The head of the 3 ← 0 band of ²⁴Mg¹²⁷I

For the ²Σ⁺ state of ²⁴Mg¹²⁷I, with electron spin ignored, let ρ = r/(2.608 Å) > 0 be the scaled bond length and z = 1 − 1/ρ. At rotational quantum number J, in cm⁻¹,

H_J = 0.1229(−d²/dρ² + J(J + 1)/ρ²) + V, V = 181200z² − 217000z³ − 230000z⁴ − 396000z⁵ + 9200000z⁶.

The constant B = 0.1229 belongs to the reduced mass 20.172 u. V was fitted to B3LYP/def2-TZVPP energies from 2.34 to 3.02 Å (rms error 1 cm⁻¹ about its unrounded minimum) and made to keep a single well outside that range; the rounded numbers define H_J.

Its eigenvalues are E(v, J), v = 0, 1, …. The R branch has lines R(J) = E(3, J + 1) − E(0, J). Find a J at which they stop rising and turn back, and prove it. All claims are about this model, not about experiment.

Bounds, including derived ones, are rounded outwards (lower ones down, upper ones up). Widths come from the rounded bounds, not all of which are printed.

An uncertified grid solution has rotational constants B₀ = 0.122565 and B₃ = 0.120527. With m = J + 1 the lines are then near 879.24 + 0.243092m − 0.002038m², highest at J ≈ 58.6. The centrifugal term −4Dm³, with D = 0.1229²/181200 = 8.34×10⁻⁸, moves this to 57.8, and the grid's own lines peak at J = 58. A proof needs opposite signs for

R(58) − R(57) = E(3, 59) − E(3, 58) − E(0, 58) + E(0, 57),
R(59) − R(58) = E(3, 60) − E(3, 59) − E(0, 59) + E(0, 58).

Upper bounds alone decide neither. Sharp lower bounds up to v = 3 need a rough one on v = 4. Sturm's theorem gives V ≥ 142000(z − 0.002)² − 3 on z < 1. This Kratzer potential has the exact levels 142000·0.998²·(1 − g/n²) − 3, with g = 142000/0.1229 = 1155410.90 and n = v + ½ + √(g + (J + ½)²). Hence E(4, 57) ≥ 1572.3 (n = 1080.937250), E(4, 58) ≥ 1586.2 (n = 1080.991130), E(4, 59) ≥ 1600.4 (n = 1081.045936) and E(4, 60) ≥ 1614.8 (n = 1081.101669).

At J = 59, the 4 functions ρ^(1196.5 + k) exp(−1186ρ), k = 0, 1, 2, 3, have Ritz values θ = 581.6980, 875.1440, 1165.9450, 1454.1902, rounded up. The residuals (H − θᵢ)φᵢ of the Ritz vectors have the Gram matrix

G ≈ [2.21763, −13.5652, 0.884473, 1.04280; −13.5652, 84.5731, −22.1829, 8.31262; 0.884473, −22.1829, 213.136, −53.0787; 1.04280, 8.31262, −53.0787, 416.731].

The distances to 1600.4 are d = 1018.70, 725.256, 434.455, 146.210. Lehmann's lower bounds are the eigenvalues of the matrix form of Temple's formula,

θᵢδᵢⱼ − Gᵢⱼ/√(dᵢdⱼ) ≈ [581.6958, 0.0158, −0.0013, −0.0027; 0.0158, 875.0274, 0.0395, −0.0255; −0.0013, 0.0395, 1165.4544, 0.2106; −0.0027, −0.0255, 0.2106, 1451.3400],

namely E(0, 59) ≥ 581.6957, E(1, 59) ≥ 875.0273, E(2, 59) ≥ 1165.4542 and E(3, 59) ≥ 1451.3401.

The table's first two rows take their upper bounds from ρ^1196.5 to ρ^1199.5, times exp(−1186ρ), and each later row adds one power at either end. Widths of enclosures are relative to 2B = 0.2458, the spacing of lines near the band's origin. Bounds that are not printed are kept to 7 decimals. Lehmann's times leave out optimizing the Kratzer potential and the exponents.

lower bounds | width of E(0, 59) | width of E(3, 59) | R(58) − R(57) | R(59) − R(58) | time
Kratzer | 8860% | 45900% | [−135, 135] | [−135, 135] | 200 ms
Lehmann, 4 functions | 0.94% | 1160% | [−2.9, 2.9] | [−2.9, 2.9] | 20 ms
Lehmann, 6 functions | 0.0033% | 1130% | [−2.8, 2.8] | [−2.8, 2.8] | 20 ms
Lehmann, 8 functions | 4.1×10⁻⁵% | 1.9% | [−0.0043, 0.0049] | [−0.0086, 0.0006] | 30 ms
Lehmann, 10 functions | 4.1×10⁻⁵% | 0.060% | [0.00012, 0.00041] | [−0.00414, −0.00382] | 40 ms
Lehmann, 12 functions | 4.1×10⁻⁵% | 0.0012% | [0.0002671, 0.0002733] | [−0.0039759, −0.0039696] | 40 ms
Lehmann, 14 functions | 4.1×10⁻⁵% | 4.1×10⁻⁵% | [0.0002700, 0.0002704] | [−0.0039729, −0.0039725] | 50 ms

Both signs are first decided with 10 functions. The last row gives

J | E(0, J) | E(3, J + 1) | R(J)
57 | [553.1498992, 553.1498993] | [1439.5591376, 1439.5591377] | [886.4092383, 886.4092385]
58 | [567.3021266, 567.3021267] | [1453.7116352, 1453.7116353] | [886.4095085, 886.4095087]
59 | [581.6960456, 581.6960457] | [1468.1015815, 1468.1015816] | [886.4055358, 886.4055360]

So the R branch of ²⁴Mg¹²⁷I turns back at J = 58, about 7.17 cm⁻¹ above the band's origin. The rigid estimate 58.6 is 1 line too late, and the corrected one, 57.8, names the right line.

Gaps and ratios use the printed bounds unless stated. Intermediate decimals and uncertified values are each rounded from full precision, but the formula for the lines and both estimates of J use the printed constants.